Temple's bound for He₃H⁶⁺ as a trigonal pyramid

Nuclei 1–3 (charge 2) are at height z = 0, 1.5 from the z axis, at azimuths 0°, 120° and 240°; nucleus 4 (charge 1) is at (0,0,1.5). They are held fixed. An electron in ℝ³, at distances r₁, …, r₄ from them, has H = −½Δ − 2/r₁ − 2/r₂ − 2/r₃ − 1/r₄ in atomic units. We enclose its ground energy E from a trial function's mean ⟨H⟩ and variance σ².

Bounds are rounded outwards (lower ones down, upper ones up), and gaps come from the printed numbers. Each basis's ⟨H⟩ and Eckart's numerator are rounded up, and ρ and Eckart's denominator down.

The point group C₃v makes the sites within {1–3} equivalent. The distances, which the sums use unrounded, are
site | to 1 | to 2 | to 3 | to 4 | others' charge/distance, summed | ⟨H⟩ in its 1s orbital
1 | 0 | 2.60 | 2.60 | 2.12 | 2.01 | −4.01
4 | 2.12 | 2.12 | 2.12 | 0 | 2.83 | −3.20

The ground state has no node, so the group leaves it unchanged, and all trial functions below are invariant too. If ρ is at most the next level of that symmetry, then ⟨(H−E)(H−ρ)⟩ ≥ 0, so E ≥ ⟨H⟩ − σ²/(ρ − ⟨H⟩) once ⟨H⟩ < ρ. Birman–Schwinger with N Sturmian shells on each of the 4 sites and a bounded tail certifies these floors under the first three such levels:
N | lowest | second | third | time
2 | −6.74 | −4.54 | −3.84 | 10 ms
4 | −4.72 | −3.32 | −2.76 | 10 ms
6 | −4.40 | −3.13 | −2.59 | 20 ms
8 | −4.33 | −3.08 | −2.54 | 40 ms
12 | −4.29 | −3.06 | −2.52 | 0.2 s
17 | −4.280 | −3.051 | −2.508 | 2.5 s
So take ρ = −3.06.

As a first trial function u, add up
e^(−0.3rᵢ²) + 10e^(−1.5rᵢ²) + 9e^(−10rᵢ²) for i = 1–3;
e^(−0.3r₄²) + 2e^(−1.5r₄²) + e^(−10r₄²).
With T = −½Δ and V = T − H, normalized u has ⟨T⟩ = 1.72, ⟨V⟩ = 5.86, ‖Tu‖² = 13.15, 2⟨Tu,Vu⟩ = 39.65 and ⟨V²⟩ = 47.55. So ⟨H⟩ is in [−4.14, −4.13] and σ² = ‖Hu‖² − ⟨H⟩² ≈ 13.15 − 39.65 + 47.55 − 17.12, from unrounded integrals, is at most 3.93, which gives E ≥ −4.14 − 3.93/1.07 ≥ −7.82.

Now give each site Gaussians with exponents 0.08×2.5ʲ, j = 0–31 for s, 1–10 for p, 1–6 for d and 2–4 for f, and keep their combinations of that symmetry; the interval integrals take 1.9 s. Temple uses the Ritz vector, and Lehmann's bound is Temple's maximized over the basis, which grows in j or in angular momentum, whichever gives the smaller σ². The split is the percentage of σ² within 0.06 of a site, from 0.06 to 0.6, and beyond 0.6 (uncertified).
basis | size | ⟨H⟩ | σ² ≤ | split | Temple | Lehmann | its gap/(−E)
s, j≤3 | 8 | −4.014 | 3.16 | 33/53/14 | −7.33 | −5.93 | 45%
s, j≤6 | 14 | −4.191 | 2.67 | 80/14/6 | −6.56 | −5.39 | 28%
s, j≤10 | 22 | −4.196 | 0.693 | 72/5/23 | −4.81 | −4.72 | 12%
s, j≤15 | 32 | −4.196 | 0.254 | 25/12/63 | −4.42 | −4.38 | 4.3%
sp, j≤15 | 62 | −4.2671 | 0.0723 | 67/2/31 | −4.327 | −4.321 | 1.3%
sp, j≤20 | 72 | −4.2671 | 0.0290 | 17/5/78 | −4.292 | −4.288 | 0.49%
spd, j≤20 | 96 | −4.27264 | 0.00762 | 65/5/30 | −4.2790 | −4.2781 | 0.13%
spd, j≤25 | 106 | −4.27264 | 0.00323 | 17/11/72 | −4.2754 | −4.2747 | 0.048%
spdf, j≤25 | 124 | −4.272946 | 0.000727 | 69/7/24 | −4.27355 | −4.27348 | 0.012%
spdf, j≤31 | 136 | −4.272946 | 0.000270 | 16/18/66 | −4.27317 | −4.27311 | 0.0038%
In the last row Temple's bound is 0.000270/1.21 ≈ 0.00022 under ⟨H⟩, and beats the Sturmian floor −4.280.

Raising the top exponent from 20 to 763 divides σ² by 3.9 and lifts Temple's bound by 1.8, while the unrounded ⟨H⟩ moves by 0.005. A missing cusp costs variance in proportion to (charge × ψ)² at the site. The best ψ has |ψ| = 0.78 at {1–3} and |ψ| = 0.17 at {4}, which, counting every site, predicts shares of 100% and <1%; within 0.06 of the sites, the row s, j≤6 has 100% and <1%. In the row s, j≤6, Lehmann's vector cuts Temple's error, measured from −4.272946, 2.0-fold although only 69% of it is the wanted state; 21% is the last row's second Ritz state, at −3.05.

Leaving out some of the 136 functions moves the two unrounded bounds as follows:
left out | ⟨H⟩ rises by | Lehmann falls by
j>10 | 2.3×10⁻⁵ | 0.11
exponents up to 0.2 | 9.6×10⁻⁵ | 0.00029
p | 0.027 | 0.024
d | 0.0035 | 0.0065
f | 0.00031 | 0.0011
those on {1–3} | 0.40 | 0.28
those on {4} | 0.0031 | 0.0025

The second level's floor from N = 2, −4.54, is under E itself and can't serve as ρ. With ρ = −3.32 from N = 4, Temple's last gap would be 0.00028 in place of 0.00022. Ignoring symmetry, ρ couldn't exceed the first excited level, about −3.948 (uncertified), which would widen the gap at least 3.7-fold. Lehmann's method with two levels under ρ = −2.51 gives E ≥ −4.27306. Its floor for the second level of this symmetry, with the second Ritz value, puts that level in [−3.04719, −3.04686], which is [1.22575, 1.22620] above E. By Eckart's inequality, at most (⟨H⟩ − E)/(ρ − E) ≤ 0.00012/1.21 ≤ 0.00010 of the last Ritz vector's squared norm lies outside the true state. Altogether −4.27306 ≤ E ≤ −4.272946.